The lowest band of an electron near a hard edge in a reversing magnetic field

H = −∂²/∂x² + (−i∂/∂y − A(x))² acts in the continuum half-plane, with ψ = 0 at x = 0. The field B = A′ is 0 for 0 < x < 1.5, −1 for 1.5 < x < 2.5 and 1 for x > 2.5, and A(0) = 0. Enclose E, the bottom of the spectrum.

Bounds are rounded outwards (lower ones down, upper ones up), and the least values of G and the parabolas' minima are rounded down. Gaps come from the printed numbers.

Here A = 0, −x + 1.5 and x − 3.5 in turn. For ψ = e^(iky)f(x), the potential for f is (A − k)², with lowest level E(k). The commutator of the two velocities gives H ≥ B ≥ −1. Keeping some kinetic energy, H ≥ −0.8775∂²/∂x² + 0.35B, a potential with steps 0, −0.35 and 0.35 whose spectrum starts above 0.281.

From above, take f = 5x − x² on 0 < x < 5, and 0 elsewhere.
x | ∫f² | ∫f′² | ∫Af² | ∫A²f²
0 to 1.5 | 1359/80 | 39/2 | 0 | 0
1.5 to 2.5 | 8423/240 | 4/3 | −8891/480 | 21191/1680
2.5 to 5 | 625/12 | 125/6 | −4375/384 | 23125/1344
The best k is ⟨A⟩ ≈ −0.2872, with energy 0.4000 + 0.2863 − 0.0825, so E ≤ 0.604.

At k = −0.3, for any continuous F, expanding ∫(f′ + Ff)² ≥ 0 bounds E(k) by the least of G = F′ − F² + (A + 0.3)².
x | F | G | least
0 to 0.25 | −2 + 4.28x | 0.37 + 17.12x − 18.3184x² | 0.370
0.25 to 0.5 | −1.22 + 1.16x | −0.2384 + 2.8304x − 1.3456x² | 0.385
0.5 to 0.75 | −0.98 + 0.68x | −0.1904 + 1.3328x − 0.4624x² | 0.360
0.75 to 1 | −0.86 + 0.52x | −0.1296 + 0.8944x − 0.2704x² | 0.389
1 to 1.25 | −0.74 + 0.4x | −0.0576 + 0.592x − 0.16x² | 0.374
1.25 to 1.5 | −0.64 + 0.32x | 0.0004 + 0.4096x − 0.1024x² | 0.352
1.5 to 1.75 | −0.7 + 0.36x | 3.11 − 3.096x + 0.8704x² | 0.357
1.75 to 2 | −0.7 + 0.36x | 3.11 − 3.096x + 0.8704x² | 0.356
2 to 2.25 | −0.62 + 0.32x | 3.1756 − 3.2032x + 0.8976x² | 0.359
2.25 to 2.5 | −0.26 + 0.16x | 3.3324 − 3.5168x + 0.9744x² | 0.352
2.5 to 2.75 | −0.36 + 0.2x | 10.3104 − 6.256x + 0.96x² | 0.366
2.75 to 3 | −0.91 + 0.4x | 9.8119 − 5.672x + 0.84x² | 0.355
3 to 3.25 | −1.39 + 0.56x | 8.8679 − 4.8432x + 0.6864x² | 0.377
3.25 to 3.5 | −1.52 + 0.6x | 8.5296 − 4.576x + 0.64x² | 0.353
3.5 to 3.75 | −1.52 + 0.6x | 8.5296 − 4.576x + 0.64x² | 0.350
3.75 to 4 | −1.52 + 0.6x | 8.5296 − 4.576x + 0.64x² | 0.369
above 4 | −2.72 + 0.9x | 3.7416 − 1.504x + 0.19x² | 0.765
So E(−0.3) ≥ 0.350, against an uncertified estimate of 0.552.

Outside −3.5 ≤ k ≤ 2.5, |A − k| ≥ 2.5 for 0 ≤ x ≤ 2.5. Any zero of A − k then has 2.5 magnetic lengths of uniform field on each side. Cut out with Neumann ends, that oscillator starts above 0.98|B|, and the potential is higher everywhere else, so E(k) ≥ 0.98. In between, E(k) − k² is a minimum of functions linear in k, so it's concave and lies above its chords. Fine step potentials bound E(k) at each node:
k | E(k) ≥ | parabola below E back to the last node (rounded) | its minimum
−3.5 | 9.428 | – | –
−0.7 | 0.664 | k² + 1.0700k + 0.9230 | 0.664 at −0.7
−0.4 | 0.555 | k² + 0.7367k + 0.6897 | 0.555 at −0.4
−0.3 | 0.551 | k² + 0.6600k + 0.6590 | 0.550 at −0.33
0 | 0.625 | k² + 0.5467k + 0.6250 | 0.550 at −0.27
0.4 | 0.846 | k² + 0.1525k + 0.6250 | 0.625 at 0
1.2 | 0.996 | k² − 1.4125k + 1.2510 | 0.752 at 0.71
2.5 | 0.999 | k² − 3.6977k + 3.9932 | 0.574 at 1.85
The weakest stretch, −0.4 to −0.3, gives E ≥ 0.550.

Finite elements at k = −0.323 give E ≤ 0.551420. Adding nodes where the bound is weakest, with each E(k) bounded to five places:
nodes | weakest k | lower | gap/max abs(B) | seconds
2 | 0.20 | −4.3 | 4.9 | 0.4
4 | −0.49 | 0.38 | 0.17 | 0.7
7 | −0.36 | 0.5482 | 0.0032 | 1
10 | −0.32 | 0.551339 | 8.1e-5 | 2
With 10 nodes, the parabolas stay above the unrounded upper bound outside [−0.4, −0.3], so any minimizing k lies there.

At k = −0.323, ⟨x⟩ ≈ 2.41, ⟨(A − k)²⟩ ≈ 0.187 and E″ ≈ 1.5, and the regions hold 0.1703, 0.3712 and 0.4585 of the state (uncertified). The band dips at least 0.448 below the bulk Landau level 1.